Weighted clusters for the spin-1/2 Heisenberg model on the trillium lattice

Spins 1/2 sit on the infinite trillium lattice (a chiral cubic net with three triangles at each site). Its 3D cell has four sites (A1 to A4), and A2(0,0,−1) is A2 shifted by (0,0,−1) cells. Each cell's twelve bonds are equivalent, with J = 1: A1–A2, A1–A2(0,0,−1), A1–A3, A1–A3(0,1,0), A1–A4, A1–A4(1,0,0), A2–A3, A2–A3(1,0,0), A2–A4(1,0,1), A2–A4(1,−1,1), A3–A4(0,−1,0), A3–A4(0,−1,1).
H = Σ J Sᵢ·Sⱼ counts each bond once, with ħ = 1. Bound the ground-state energy per site, e.

Bounds are rounded outwards (lower ones down, upper ones up), and a tiny safety margin can shift even round values. Unless stated otherwise, gaps and percentages come from the printed numbers.

Let c be the mean of ⟨S·S⟩ over the bonds. Then e = 3c. Adding angular momenta shows 3c ≥ −3/4 on a triangle (A1, A2, A3). Multiplying by 1 gives e ≥ −0.7500.

Any state bounds e from above. These repeat a unit along the given cell vectors, perhaps with commuting or disjoint gates on top, so that interval arithmetic can evaluate them on the infinite lattice.
optimized unit | repeated by | e ≤
twelve unentangled spins | (1,0,0) (0,1,0) (0,0,3) | −0.375 + 10⁻⁶
twelve spins with 36 commuting gates exp(−iθSᶻSᶻ), one a bond, in local axes | (1,0,0) (0,1,0) (0,0,3) | −0.5049
one 16-site cluster | (1,0,1) (1,0,−1) (0,2,0) | −0.4564
one 16-site cluster joined by four 4-site gates | (1,0,1) (1,0,−1) (0,2,0) | −0.5007

For Anderson's cluster bound, spread one cell's total coupling, 12 for c, over the matching terms in a cluster, to make an operator W. Averaged over its symmetry copies, ⟨W⟩ = 4e in the ground state, so e ≥ λ/4 for its lowest eigenvalue λ. The weights can be tuned, and other terms added with weights that cancel over equivalent places, since neither changes that average. These are six of 48 clusters tried with tuned weights, each the best trade-off of bound and simplicity in its size range, except V, picked as a weaker contrast:
I, a triangle: A1, A2, A3
II, A1 with its six neighbours: A1, A2, A3, A4, A2(0,0,−1), A3(0,1,0), A4(1,0,0)
III, a triangle with eight of its twelve neighbours: A1, A2, A3, A1(0,−1,0), A3(0,1,0), A4, A4(0,−1,0), A2(−1,0,0), A2(0,0,−1), A4(1,0,0), A4(0,−1,1)
IV, a triangle with eight of its twelve neighbours and one further site: A1, A2, A3, A1(0,−1,0), A3(0,1,0), A4, A4(0,−1,0), A2(−1,0,−1), A2(−1,0,0), A2(0,0,−1), A4(1,0,0), A4(0,−1,1)
V, A1 with its six neighbours and six further sites: A1, A2, A3, A4, A2(0,0,−1), A3(0,1,0), A4(1,0,0), A2(−1,1,0), A3(1,0,−1), A4(0,−1,1), A2(−1,1,−1), A3(1,1,−1), A4(1,−1,1)
VI, a triangle with ten of its twelve neighbours and one further site: A1, A2, A3, A1(0,−1,0), A3(0,1,0), A4, A4(0,−1,0), A2(−1,0,−1), A2(−1,0,0), A2(0,0,−1), A4(1,0,0), A4(0,−1,1), A1(0,0,1), A3(1,0,0)

The table has certified lower bounds on e, with the number of free weights in brackets. The gap is from a row's best bound to the best trial state's energy, relative to that energy's magnitude, 0.5049.
cluster | sites | bonds | equal weights | tuned weights | added pair terms | added four-site terms | gap | seconds
I | 3 | 3 | −0.7501 | none free | none free | not run | 49% | <0.1
II | 7 | 9 | −0.7501 | −0.6501 (1) | none free | none free | 29% | <0.1
III | 11 | 15 | −0.7501 | −0.6420 (7) | −0.6387 (20) | −0.6316 (109) | 25% | 10
IV | 12 | 17 | −0.8229 | −0.6420 (8) | −0.6385 (26) | not run | 26% | 1
V | 13 | 15 | −1.0907 | −0.6501 (2) | −0.6501 (5) | −0.6500 (11) | 29% | 5
VI | 14 | 19 | −0.8478 | −0.6420 (9) | −0.6378 (38) | not run | 26% | 11
On III, tuned weights close 44% of the gap from −0.7501, added pair terms 1.3% and added four-site terms 2.9%. The 11 sites of III beat the 13 of V by 0.0184.

Number the sites of III from 1 to 11. Each row's terms share its weight evenly.
for | terms | equal weight | mean in a ground state of that W | tuned weight
c | 1–2, 2–3 | 1.6 | −0.333 | 2.762
c | 1–3 | 0.8 | −0.083 | 1.775
c | 1–5, 3–4 | 1.6 | −0.083 | 1.499
c | 1–6, 3–7 | 1.6 | −0.083 | 1.499
c | 1–9, 3–8 | 1.6 | −0.083 | 1.499
c | 1–10, 3–11 | 1.6 | −0.083 | 1.499
c | 4–7, 5–6 | 1.6 | −0.583 | 0.734
c | 8–11, 9–10 | 1.6 | −0.583 | 0.733
Equal weights let c be −0.583 on 8–11 but −0.083 on the equivalent 1–10. Tuning gives these two terms the weights 0.37 and 0.75, and both means become −0.214 in a mixture of the tuned W's lowest states. For total Sᶻ = 1/2, 3/2, 5/2, 7/2, 9/2, W's lowest levels are −2.5683, −2.5683, −2.5528, −2.5003, −1.1147, and no other sector goes below the least of them. With these rounded weights, interval Cholesky factorization proves W ≥ −2.5684, so e ≥ −0.6421. The table's −0.6420 comes from a separate certificate, with the weights tuned to seven decimals.

That optimum still tells apart operators that the lattice makes equivalent. Added terms equalize the sets (a), (b) and (c) in turn, each the best of up to four tried, using twelve of the 13 further free weights.
set | added terms | mean just before its turn | weight
(a) | S·S on 1–7, 3–6 | 0.072 | 0.104
(a) | S·S on 1–8, 3–9 | 0.072 | 0.098
(a) | S·S on 2–4, 2–5 | 0.059 | 0.01
(a) | S·S on 2–10, 2–11 | 0.059 | 0.007
(a) | S·S on 4–9, 5–8 | −0.062 | −0.012
(a) | S·S on 4–11, 5–10 | 0.018 | −0.1
(a) | S·S on 6–8, 7–9 | −0.062 | −0.009
(a) | S·S on 6–9, 7–8 | 0.018 | −0.098
(b) | S·S on 1–11, 3–10 | 0.091 | 0.085
(b) | S·S on 2–6, 2–7 | 0.096 | 0.022
(b) | S·S on 4–8, 5–9 | −0.002 | −0.107
(c) | S·S on 1–4, 3–5 | 0.102 | 0.088
(c) | S·S on 2–8, 2–9 | 0.103 | 0.018
(c) | S·S on 6–7 | 0.043 | −0.011
(c) | S·S on 6–10, 7–11 | 0.020 | −0.095
The eight earlier weights are now 2.211, 1.682, 1.588, 1.599, 1.606, 1.599, 0.854, 0.861. With this rounding, W ≥ −2.5549, so e ≥ −0.6388, a gain of 0.0033. With unrounded weights, the three steps bring 5%, 62% and 33% of the gain. The table's −0.6387 comes from a separate certificate, with all 20 free weights tuned to seven decimals.

The best lower bound is the table's entry for III with added four-site terms, whose certificate isn't printed. So −0.6316 ≤ e ≤ −0.5049, which is 0.1299 to 0.2566 below the unentangled state's −0.375. Diagonalizing 16 sites with periods (1,0,1) (1,0,−1) (0,2,0) gives an uncertified −0.5843.